Testing whether energies add for a well with exponential walls

A particle on the line has H = −d²/dx² + V with V = 9e^(−2x) − 4e^(−x) + 9e^(2x) (ħ²/2m = 1). E₀ is its lowest energy. Put y = e^(−x) > 0, so that y′ = −y and V = 9y² − 4y + 9/y². Let e₁ and e₂ be the corresponding energies with V replaced by V₁ = 9y²/2 − 4y and by V₂ = 9y²/2 + 9/y². Prove or refute the claim E₀ ≥ e₁ + e₂.

Bounds are rounded outwards (lower ones down, upper ones up). Percentages and bounds on e₁ + e₂ come from the rounded numbers as printed.

Adding the two Hamiltonians counts the kinetic energy twice, so the claim is not automatic. For real W(x), integrating ‖ψ′ + Wψ‖² by parts gives H = A†A + U, with A = d/dx + W and U = V + W′ − W². As A†A ≥ 0, H ≥ inf U, and a number lies under U if the difference can be written with no negative term.

For V₁. Take ψ = φ = √y·e^(−9y/4), so that ψ′/φ = 9y/4 − 1/2. Averaging over the normalized φ², ⟨yⁿ⁺¹⟩/⟨yⁿ⟩ = 2(n + 1)/9, so ⟨y⟩ = 2/9 and ⟨y²⟩ = 8/81. Then
  kinetic = ⟨81y²/16 − 9y/4 + 1/4⟩ = 1/2 − 1/2 + 1/4 = 1/4
  potential = ⟨9y²/2 − 4y⟩ = 4/9 − 8/9 = −4/9
and e₁ ≤ 1/4 − 4/9 = −7/36 < −0.19.

For V₂. Take ψ = φ = y⁶ e^(−5y), so that ψ′/φ = 5y − 6. Averaging over the normalized φ², ⟨yⁿ⁺¹⟩/⟨yⁿ⟩ = (n + 12)/10, so ⟨1/y²⟩ = 10/11, ⟨y⟩ = 6/5 and ⟨y²⟩ = 39/25. Then
  kinetic = ⟨25y² − 60y + 36⟩ = 39 − 72 + 36 = 3
  potential = ⟨9y²/2 + 9/y²⟩ = 351/50 + 90/11 = 8361/550
and e₂ ≤ 3 + 8361/550 = 10011/550 < 18.21.

For V. With W = by + a/y, U = (9 − b²)y² − (b + 4)y − 2ab + a/y + (9 − a²)/y², and inf U is largest near a = 3.00 and b = −2.73. For W = 3/y − 8y/3,
  W′ = 8y/3 + 3/y and W² = 64y²/9 − 16 + 9/y²
  U = 17y²/9 − 4y/3 + 16 + 3/y
  y(U − 39/2) = 17y³/9 − 4y²/3 − 7y/2 + 3 = (y − 1)²(17y/9 + 95/72) + (9/8)(y − 11/9)² ≥ 0
so E₀ ≥ 39/2 = 19.5.

So e₁ + e₂ ≤ 18.02 < 19.50 ≤ E₀, and the claim is true here. Numerically (uncertified) e₁ ≈ −0.196, e₂ ≈ 18.012 and E₀ ≈ 19.973, so the sum is off by 35% of the zero-point energy (6.09).